A band-filling lower bound for the Kondo lattice model on the cross-linked ladder at n = 7/6

Spin-½ electrons move on an infinite one-dimensional lattice with sites A and B in each cell. Each site i also has a localized spin ½, labelled i′. Each cell's bonds, with the far end's cell offset in brackets, are of three types:
  α (legs): A–A(1), B–B(1), with t = 1
  β (rungs): A–B, with t = 0.5
  γ (diagonals): A–B(1), B–A(1), with t = −0.3
Each site has five bonds.

  H = −Σ_bonds t T_ij + Σ_sites J_K S_i·S_i′,

with T_ij = Σ_σ (c†_iσ c_jσ + h.c.), n_i = n_i↑ + n_i↓ and S_i the spin at i. Here J_K = 3. There are n = 7/6 electrons per site, or 7/3 per cell, and e is the ground-state energy per site. How well does Pauli's principle for composite fermions bound e?

Bounds are rounded outwards (lower ones down, upper ones up). Gaps and percentages come from the printed numbers.

All sites are equivalent, so a ground state averaged over lattice symmetries and spin rotations has ⟨n_iσ⟩ = 7/12. Let F_i = (S_i′·σ)c_i, with σ the Pauli matrices, and y = S_i·S_i′. Summed over spin, c†F = 2y and F†F = (3/4)n_i − 2y. The mean anticommutators are 1 for c and 3/4 − 2⟨y⟩ for F, with no cross term, and ⟨y⟩ ≥ −5/8 makes the latter at most 2. For any μ and λ, H − (μ − 3λ/4)N is a quadratic form in (c, F), and each level ε of the hopping matrix gives it the block [[ε − μ, 0.75 + λ/2], [0.75 + λ/2, λ]]. Since 0 ≤ A†A ≤ {A, A†} for any sum A of these operators, the matching block of occupations lies between 0 and diag(1, 2). Its least energy f is the sum of the negative eigenvalues of that diagonal matrix times the form's block. They solve E² − τE + D = 0, with τ the product's trace and D its determinant. With both spins,
  e ≥ (7/6)μ − 0.875λ + 2 avg f(ε),
where avg is the mean over the levels.

At wave number k the levels solve ε² + (4 cos k)ε + 1.57 + 0.6 cos k + 1.82 cos 2k = 0. Let w sum the products of t over the walks of j steps from A to each site. By j:
    1: 1 on A(−1), A(1); 0.5 on B; −0.3 on B(−1), B(1). Σw² = 2.43.
    2: 2.43 on A; −1.2 on B; 1.09 on A(−2), A(2); 1 on B(−1), B(1); −0.6 on B(−2), B(2); −0.3 on A(−1), A(1). Σw² = 12.6211.
    3: 4.56 on A(−1), A(1); 3.395 on B; −3.006 on B(−1), B(1); −1.8 on A; 1.635 on B(−2), B(2); 1.27 on A(−3), A(3); −0.927 on B(−3), B(3); −0.9 on A(−2), A(2). Σw² = 86.336205.
    4: 12.6211 on A; −9.648 on B; 8.12 on B(−1), B(1); 7.8274 on A(−2), A(2); −6.132 on B(−2), B(2); −5.712 on A(−1), A(1); 2.54 on B(−3), B(3); −1.854 on A(−3), A(3); 1.5481 on A(−4), A(4); −1.308 on B(−4), B(4). Σw² ≈ 675.23.
The moment M_j = avg ε^j is (−1)^j w at the start, and M_2j = Σw². These and longer walks give M_1 = 0, M_2 = 2.43, M_3 = 1.8, M_4 = 12.6211, M_5 = 21.12, M_6 = 86.336205, M_7 = 199.9431 and M_8 ≈ 675.23. Numbers marked ≈ are rounded from exact fractions, which the later steps use.

A site's |t| add up to 3.1, so x = ε/3.1 lies in [−1, 1], and any polynomial p(x) ≤ f there gives a bound. It suffices that p ≤ 0, p ≤ τ and p² − τp + D ≥ 0, which exact root isolation confirms. The mean of x^j is M_j/3.1^j, shown rounded where it is long.
  μ = 0.8, λ = −0.2: τ = ε − 1.2, D = −0.4ε − 0.525, p = −1.137x² + 1.843x − 1.548, and 133/120 + 2(−1.548 − 1.137 × 243/961) gives e ≥ −2.5627.
  μ = 0.7, λ = −0.2: τ = ε − 1.1, D = −0.4ε − 0.565, p = 0.242x⁴ + 0.017x³ − 1.222x² + 1.773x − 1.485, and 119/120 + 2(−1.485 − 1.222 × 243/961 + 0.017 × 0.060421 + 0.242 × 0.13666) gives e ≥ −2.5282.
For the last, with each entry rounded from its exact value:
ε | τ | D | roots | f | p
−3.1 | −4.200 | 0.675 | −4.033, −0.167 | −4.200 | −4.255
−2.325 | −3.425 | 0.365 | −3.315, −0.110 | −3.425 | −3.433
−1.55 | −2.650 | 0.055 | −2.629, −0.021 | −2.650 | −2.664
−0.775 | −1.875 | −0.255 | −2.002, 0.127 | −2.002 | −2.004
0 | −1.100 | −0.565 | −1.481, 0.381 | −1.481 | −1.485
0.775 | −0.325 | −0.875 | −1.112, 0.787 | −1.112 | −1.117
1.55 | 0.450 | −1.185 | −0.887, 1.337 | −0.887 | −0.887
2.325 | 1.225 | −1.495 | −0.755, 1.980 | −0.755 | −0.759
3.1 | 2.000 | −1.805 | −0.675, 2.675 | −0.675 | −0.675

Upper bounds come from trial states. Uncorrelated sites, filled at random so as to minimize just the on-site terms, have energy −1.875. A Fermi sea among frozen local spins (hardly any net spin) gives e ≤ −1.4796. Matrix-product states of bond dimension 16, 40 and 100 give e ≤ −2.2314, −2.2704 and −2.2810. A gap is the distance from a lower bound to −2.2810, relative to the energy −1.875 + 2.2810 = 0.4060 gained over the uncorrelated sites.

Higher degrees use longer walks:
highest degree allowed | μ | λ | lower bound | gap | seconds
2 | 0.8 | −0.2 | −2.5627 | 69% | 0.2
4 | 0.7 | −0.2 | −2.5282 | 61% | 0.2
6 | 0.7 | −0.2 | −2.5263 | 60% | 0.2
8 | 0.72 | −0.17 | −2.5036 | 55% | 0.3
12 | 0.72 | −0.17 | −2.5028 | 55% | 0.5
16 | 0.72 | −0.17 | −2.5028 | 55% | 0.9
24 | 0.72 | −0.17 | −2.5024 | 55% | 1

Bounding the two parts of H separately gives −1.3076 for the free band (at degree 24) and −1.875 for the on-site term, or −3.1826 together, a gap of 222%. The table's last row closes 75% of that. With λ = 0, which leaves out the identity for F†F, degree 24 gives −2.5603 in place of −2.5024.

Anderson's bound instead spreads one cell of H − μN over equivalent terms of an operator h on the sites A0 B0 A1 B1, numbered from 1, and takes its lowest level over all particle numbers. Sites are named by position, so B1 is site B of cell 1. The best weights, at μ = 1.514, round to
  h = −2(T_13 + T_24)/2 − 0.5(T_12 + T_34)/2 + 0.6(T_14 + T_23)/2 + 6(S_1·S_1′ + S_2·S_2′ + S_3·S_3′ + S_4·S_4′)/4 − 3.028(n_1 + n_2 + n_3 + n_4)/4.
With 0, 1, 2, … electrons the lowest levels are about 0.00, −2.69, −5.33, −7.12, −8.658, −8.658, −8.58, −7.62, −6.06. The proved minimum gives e ≥ [−8.6578 + 1.514 × 7/3]/2 ≥ −2.5626.
Below, J_K varies, and new upper bounds are from mean-field states or uncorrelated sites.
J_K | separate parts | degree 24 | cluster | upper bound
0.75 | −1.7764 | −1.4534 | −1.9187 | −1.3125
1.5 | −2.2451 | −1.7531 | −2.0385 | −1.3501
3 | −3.1826 | −2.5024 | −2.5626 | −2.2810
6 | −5.0576 | −4.2139 | −4.1788 | −3.7500
12 | −8.8076 | −7.8516 | −7.8037 | −7.5000
The cluster beats the degree-24 bound at J_K = 6 and 12.

Result: −2.5024 ≤ e ≤ −2.2810, a gap of 55%. The lower bound comes from band filling at degree 24, by a separate certificate that is not shown.